Shooting with a truncated series for a Coulomb-plus-quadratic potential in two dimensions

(a) A particle in two dimensions has H = −∇² + V with V = r²/2 − 16/r (ħ²/2m = 1). E₀ is its lowest energy. Enclose E₀ with a few terms of a Taylor series.
(b) E₀ is its lowest energy with angular momentum ℓ = 1. The rest is as in (a).
(c) E₀ is its lowest energy with angular momentum ℓ = 3. The rest is as in (a).

Bounds are rounded outwards (lower ones down, upper ones up). Gaps and percentages come from the rounded numbers as printed.

(a) The ground state has no node, so work among radial states. Here ∇²ψ = ψ″ + ψ′/r, with weight r.

Solve (H − E)Pφ = 0 by a series P = Σcₙrⁿ with c₀ = 1, and cut it off, leaving (H − E)Pφ = Rφ. If P > 0 and R ≥ 0, Barta's inequality gives E₀ ≥ E. If R ≤ 0 up to a first zero of P, then Pφ cut off there is a trial state, and E₀ ≤ E.

With E = −256 and φ = e^(−16r), n²cₙ = (32n − 32)cₙ₋₁ + (1/2)cₙ₋₄. So c₁ = 0 and c₂ = 0/4 = 0. Stopping there,
  P = 1 > 0
  R = r²/2 ≥ 0
so E₀ ≥ −256.

With E = −2559/10 and φ = e^(−16r), n²cₙ = (32n − 32)cₙ₋₁ − (1/10)cₙ₋₂ + (1/2)cₙ₋₄. So c₁ = 0 and c₂ = (−1/10)/4 = −1/40. Stopping there,
  P(8) = 1 − 8/5 < 0
  −R = r⁴/80 − 201r²/400 + 8r/5 = r(r − 4)²(r/80 + 1/10) + 39r²/400 ≥ 0 up to r = 8
so E₀ ≤ −2559/10 = −255.9.

So −256.000 ≤ E₀ ≤ −255.900, a gap of 0.039% of the kinetic energy (256). Numerically (uncertified) E₀ ≈ −255.9971. On the same scale the lower bound misses it by 0.0011%, and the upper by 0.038%.

(b) Writing ψ = re^(iθ)f(r) makes f a radial function in 4 dimensions, with ∇²f = f″ + 3f′/r and weight r³.

With E = −57/2 and φ = e^(−11r/2), n(n + 2)cₙ = (11n − 21/2)cₙ₋₁ − (7/4)cₙ₋₂ + (1/2)cₙ₋₄. So c₁ = (1/2)/3 = 1/6 and c₂ = (23/12 − 7/4)/8 = 1/48. Stopping there,
  P = r²/48 + r/6 + 1 > 0
  R = r⁴/96 + r³/12 + 89r²/192 + 17r/96 ≥ 0
so E₀ ≥ −57/2 = −28.5.

With E = −85/3 and φ = e^(−11r/2), n(n + 2)cₙ = (11n − 21/2)cₙ₋₁ − (23/12)cₙ₋₂ + (1/2)cₙ₋₄. So c₁ = (1/2)/3 = 1/6, c₂ = (23/12 − 23/12)/8 = 0 and c₃ = (−23/72)/15 = −23/1080. Stopping there,
  P(6) = 1 + 1 − 23/5 < 0
  −R = 23r⁵/2160 − 1609r³/12960 + 461r²/2160 = r²(r − 2)²(23r/2160 + 23/540) + 47r³/12960 + 31r²/720 ≥ 0 up to r = 6
so E₀ ≤ −85/3 < −28.333.

So −28.500 ≤ E₀ ≤ −28.333, a gap of 0.58% of the kinetic energy (28.6). Numerically (uncertified) E₀ ≈ −28.3570. On the same scale the lower bound misses it by 0.50%, and the upper by 0.084%.

(c) Writing ψ = r³e^(3iθ)f(r) makes f a radial function in 8 dimensions, with ∇²f = f″ + 7f′/r and weight r⁷.

With E = −17/4 and φ = e^(−7r/2), n(n + 6)cₙ = (7n + 3/2)cₙ₋₁ − 8cₙ₋₂ + (1/2)cₙ₋₄. So c₁ = (17/2)/7 = 17/14 and c₂ = (527/28 − 8)/16 = 303/448. Stopping there,
  P = 303r²/448 + 17r/14 + 1 > 0
  R = 303r⁴/896 + 17r³/28 − 275r²/56 + 4931r/896 = (303/896)r²(r − 2)² + (439/224)r(r − 1403/878)² + 49075r/98336 ≥ 0
so E₀ ≥ −17/4 = −4.25.

With E = −7/2 and φ = e^(−5r/2), n(n + 6)cₙ = (5n − 7/2)cₙ₋₁ − (11/4)cₙ₋₂ + (1/2)cₙ₋₄. So c₁ = (3/2)/7 = 3/14, c₂ = (39/28 − 11/4)/16 = −19/224 and c₃ = (−437/448 − 33/56)/27 = −701/12096. Stopping there,
  P(3) = 1 + 9/14 − 171/224 − 701/448 < 0
  −R = 701r⁵/24192 + 19r⁴/448 − 12895r³/48384 + 899r²/4032 = r²(r − 4/3)²(701r/24192 + 4343/36288) + 163r³/145152 + 3331r²/326592 ≥ 0 up to r = 3
so E₀ ≤ −7/2 = −3.5.

So −4.25 ≤ E₀ ≤ −3.50, a gap of 10% of the kinetic energy (7.34). Numerically (uncertified) E₀ ≈ −3.861. On the same scale the lower bound misses it by 5.3%, and the upper by 4.9%.